Quantum free energy of a pure quartic well at T = 2

With ħ and Boltzmann's constant 1, H = p²/2 + V on the whole line, and V = x⁴. Bound F = −T ln Z, where Z = tr e^(−H/T).

Bounds are rounded outwards (lower ones down, upper ones up), and the gaps between them come from the printed numbers, unless stated otherwise.

Take a Gaussian state centred at 0 with variances 2/5 in x and 9/4 in p. By Wick, ⟨x⁴⟩ = 12/25, so ⟨H⟩ = 9/8 + 12/25 = 321/200. The variances' product is (n + ½)² = 9/10, and that Bose occupation n gives the entropy S = (n + 1)ln(n + 1) − n ln n ≈ 0.89655. Any state has ⟨H⟩ − TS ≥ F (Gibbs–Bogoliubov), so F ≤ −0.1881.

Oscillator states |n⟩ of frequency 7/3 have ⟨H⟩ = (27/98)n² + (212/147)n + 106/147, whose lowest values are 0.721, 2.439, 4.707, 7.527, 10.898. By Peierls's inequality their Boltzmann factors sum to at most Z, so all those with n ≤ 39 together give F ≤ −0.2193.

From below, V = (4/3)x² − 4/9 + P with P = (x² − 2/3)² ≥ 0. Dropping P lowers every level, and leaves a harmonic well with floor −4/9 and ω² = 8/3. The floor plus T ln(2 sinh(ω/2T)), about −0.44444 − 0.35021, gives F ≥ −0.7947.

Golden–Thompson, tr e^(A+B) ≤ tr e^A e^B, puts F above its classical value: Z ≤ √(T/2π) ∫e^(−V/T). The first factor is 0.56419, and interval arithmetic puts the integral at most 2.155801, so F ≥ −0.3916. Keeping ω²x²/2 with the kinetic energy, for ω = 2, Mehler's kernel gives Z ≤ √(ω/(2π sinh(ω/T))) ∫exp((κx² − V)/T) with κ = ω²/2 − Tω tanh(ω/2T) ≈ 0.1515. The first factor is 0.52044, and with κ unrounded the integral is at most 2.2371, so F ≥ −0.3042.

Jensen's inequality for paths about their centroid (Feynman–Hibbs) smears V with variance 1/(12T) = 1/24 into x⁴ + (1/4)x² + 1/192. The same formula then bounds Z from below, with an integral of at least 2.0296, so F ≤ −0.2709. Binding paths to their centroid with frequency ω = 2 (Feynman–Kleinert) cuts the variance to v = (T/ω²)(u coth u − 1) ≈ 0.0409884, where u = ω/2T, and adds T ln(sinh u/u) − ω²v/2 ≈ 0.000673. The potential is then about x⁴ + 0.2459x² + 0.005713. Unrounded, it gives an integral of at least 2.030976, so F ≤ −0.2723.

Another split, picked for its gap in a larger basis, is V = 6x² − 9 + P with P = (x² − 3)². Now keep P, and let Π project on the harmonic well's lowest states. The levels of ΠHΠ bound F from above. Replacing P by the smaller PΠ(ΠPΠ)⁻¹ΠP (Bazley–Fox) bounds it from below, and changes only finitely many harmonic levels, so the rest sum exactly. Gaps are relative to the estimated mean energy above V's minimum, Δ ≈ 1.67.
states | F ≥ | F ≤ | gap/Δ | time
2 | −1.884 | 0.298 | 131% | <0.01 s
4 | −0.355 | −0.181 | 10% | <0.01 s
6 | −0.2760 | −0.2675 | 0.51% | <0.01 s
8 | −0.27404 | −0.27314 | 0.054% | <0.01 s
12 | −0.273875 | −0.273860 | 0.00090% | <0.01 s
16 | −0.2738721 | −0.2738717 | 2.4×10⁻⁵% | <0.01 s
With 8 states the first levels lie in [0.6679, 0.6681], [2.3936, 2.3938], [4.696, 4.700], [7.334, 7.343], [10.24, 10.26]. With the first split, 12 states would leave an unrounded gap of 0.094% of Δ. That split's harmonic bound beats the first row's lower bound.

These are the bounds on F over a range of temperatures, with each simple method's parameters chosen anew.
T | harmonic: F ≥ | classical: F ≥ | Mehler: F ≥ | 16 states | Gaussian: F ≤ | Peierls: F ≤ | Hibbs: F ≤ | Kleinert: F ≤
8 | −11.688 | −9.885 | −9.841 | [−9.832, −9.814] | −9.452 | −9.622 | −9.824 | −9.824
4 | −3.732 | −2.863 | −2.801 | [−2.779, −2.778] | −2.599 | −2.675 | −2.777 | −2.778
2 | −0.795 | −0.392 | −0.305 | [−0.274, −0.273] | −0.188 | −0.219 | −0.270 | −0.272
1 | 0.178 | 0.324 | 0.447 | [0.488, 0.489] | 0.522 | 0.515 | 0.499 | 0.493
1/2 | 0.430 | 0.421 | 0.601 | [0.652, 0.653] | 0.670 | 0.669 | 0.692 | 0.662